Bottom of the lowest band, from local energies, in an orthorhombic lattice with space group Pmm2

A particle in the infinite continuum has H = −∇² + V, where

V = −0.6 C₁ − 0.5 C₂ − 0.4 C₃ − 0.3 C₄
C₁ = cos z
C₂ = sin z
C₃ = cos x cos z
C₄ = cos y cos z

The coordinates are the phases bᵢ·r of the cell's reciprocal basis, so ∇² = ∂x² + 1.5∂y² + 0.5∂z², with energies in units of ħ²b₁²/2m. Reciprocal vectors G = (h, j, l) have integer entries, and |G|² = h² + 1.5j² + 0.5l². Bound the least energy E₀, which is measured from V's mean.

Bounds are rounded outwards (lower ones down, upper ones up). Percentages come from the printed numbers.

Term by term V ≥ −(0.6×1 + 0.5×1 + 0.4×1 + 0.3×1) = −1.8, and subdividing the cell proves V ≥ v = −1.4. To improve on E₀ ≥ −1.4, write H = (∇ + ∇S)†·(∇ + ∇S) + ε, with S real and periodic. Here ε = V + ∇²S − |∇S|² is the local energy of exp(−S). The first term is nonnegative and annihilates exp(−S), so min ε ≤ E₀ ≤ max ε (Barta).

Build S from C₁, C₂, C₃ and C₄. Each symmetrized wave C below has −∇²C = tC, so its coefficient in ∇Cᵢ·∇Cⱼ is that in CᵢCⱼ times (tᵢ + tⱼ − t)/2.

wave | t | size at most
C₁ | 0.5 | 1
C₂ | 0.5 | 1
C₃ | 1.5 | 1
C₄ | 2 | 1
C₅ = cos x | 1 | 1
C₆ = cos y | 1.5 | 1
C₇ = cos 2z | 2 | 1
C₈ = sin 2z | 2 | 1
C₉ = cos x cos y | 2.5 | 1
C₁₀ = cos x cos 2z | 3 | 1
C₁₁ = cos x sin 2z | 3 | 1
C₁₂ = cos y cos 2z | 3.5 | 1
C₁₃ = cos y sin 2z | 3.5 | 1
C₁₄ = cos 2x | 4 | 1
C₁₅ = cos x cos y cos 2z | 4.5 | 1
C₁₆ = cos 2x cos 2z | 6 | 1
C₁₇ = cos 2y | 6 | 1
C₁₈ = cos 2y cos 2z | 8 | 1

C₁² = 1/2 + (1/2) C₇, so |∇C₁|² = 1/4 − (1/4) C₇
C₁C₂ = (1/2) C₈, so ∇C₁·∇C₂ = −(1/4) C₈
C₁C₃ = (1/2) C₅ + (1/2) C₁₀, so ∇C₁·∇C₃ = (1/4) C₅ − (1/4) C₁₀
C₁C₄ = (1/2) C₆ + (1/2) C₁₂, so ∇C₁·∇C₄ = (1/4) C₆ − (1/4) C₁₂
C₂² = 1/2 − (1/2) C₇, so |∇C₂|² = 1/4 + (1/4) C₇
C₂C₃ = (1/2) C₁₁, so ∇C₂·∇C₃ = −(1/4) C₁₁
C₂C₄ = (1/2) C₁₃, so ∇C₂·∇C₄ = −(1/4) C₁₃
C₃² = 1/4 + (1/4) C₇ + (1/4) C₁₄ + (1/4) C₁₆, so |∇C₃|² = 3/8 + (1/8) C₇ − (1/8) C₁₄ − (3/8) C₁₆
C₃C₄ = (1/2) C₉ + (1/2) C₁₅, so ∇C₃·∇C₄ = (1/4) C₉ − (1/4) C₁₅
C₄² = 1/4 + (1/4) C₇ + (1/4) C₁₇ + (1/4) C₁₈, so |∇C₄|² = 1/2 + (1/4) C₇ − (1/4) C₁₇ − (1/2) C₁₈

For S = s₁C₁ + s₂C₂ + s₃C₃ + s₄C₄, ε has mean −0.25 s₁² − 0.25 s₂² − 0.375 s₃² − 0.5 s₄², and its terms include C₁ times −0.6 − 0.5 s₁, C₂ times −0.5 − 0.5 s₂, C₃ times −0.4 − 1.5 s₃ and C₄ times −0.3 − 2 s₄.

The coefficients −1.2, −1, −4/15 and −0.15 would make ∇²S cancel V. Tuned for a term-by-term estimate, S = −0.3 C₂ − 0.26 C₃ − 0.15 C₄ gives
ε = −0.0591 − 0.6 C₁ − 0.35 C₂ − 0.01 C₃ − 0.036575 C₇ − 0.0195 C₉ + 0.039 C₁₁ + 0.0225 C₁₃ + 0.00845 C₁₄ + 0.0195 C₁₅ + 0.02535 C₁₆ + 0.005625 C₁₇ + 0.01125 C₁₈.
The waves add up to at most 1.1478 in size, so E₀ ≥ −1.207.

Tuned for the true minimum, S = −0.42 C₁ − 0.46 C₂ − 0.24 C₃ − 0.14 C₄ gives
ε = −0.1284 − 0.39 C₁ − 0.27 C₂ − 0.04 C₃ − 0.02 C₄ − 0.0504 C₅ − 0.0294 C₆ − 0.0209 C₇ + 0.0966 C₈ − 0.0168 C₉ + 0.0504 C₁₀ + 0.0552 C₁₁ + 0.0294 C₁₂ + 0.0322 C₁₃ + 0.0072 C₁₄ + 0.0168 C₁₅ + 0.0216 C₁₆ + 0.0049 C₁₇ + 0.0098 C₁₈.
At (0, 0, π/2), ε ≈ −0.590, and subdivision proves −0.596 ≤ ε ≤ 0.53 everywhere.

Since min ε is concave in S, it can be maximized numerically, and then proved by subdivision. The listed waves join S in order of their terms' sizes in the last ε above. The shortfall is measured from the upper end of −0.4223 ≤ E₀ ≤ −0.4222, which Ritz's method and a Schur complement give in 677 fully symmetric functions (the ground state is positive, so it has that symmetry).

waves in S | rounded coefficients of C₁, C₂, C₃, C₄ | E₀ ≥ | relative shortfall | time
C₁, C₂, C₃ and C₄ | −0.43, −0.46, −0.23, −0.14 | −0.594 | 41% | 0.1 s
+ C₈, C₁₁ | −0.52, −0.58, −0.24, −0.15 | −0.570 | 35% | 0.1 s
+ C₅, C₁₀, C₁₃ | −0.68, −0.58, −0.22, −0.15 | −0.506 | 20% | 0.2 s
+ C₆, C₇, C₉, C₁₂, C₁₆ | −0.77, −0.58, −0.21, −0.13 | −0.466 | 10% | 0.7 s
+ C₁₄, C₁₅, C₁₇, C₁₈ | −0.73, −0.57, −0.21, −0.13 | −0.449 | 6.3% | 1.9 s
+ 18 more from the previous row's ε | −0.84, −0.64, −0.23, −0.14 | −0.434 | 2.8% | 1.1 s

Add one wave to C₁, C₂, C₃ and C₄ and optimize again, for six of the 14 others. C₅ with a rounded coefficient of −0.11 gives E₀ ≥ −0.539 (removing 32% of the shortfall), C₆ with −0.054 gives −0.556 (22%), C₈ with 0.041 gives −0.571 (13%), C₁₀ with 0.030 gives −0.581 (7.6%) and C₁₁ with 0.025 gives −0.588 (3.5%). C₁₃ removes little or nothing.

Second-order perturbation theory gives −0.6²×(1/2)/0.5 − 0.5²×(1/2)/0.5 − 0.4²×(1/4)/1.5 − 0.3²×(1/4)/2 ≈ −0.6479, which is provably too low, by about 53% of |E₀|.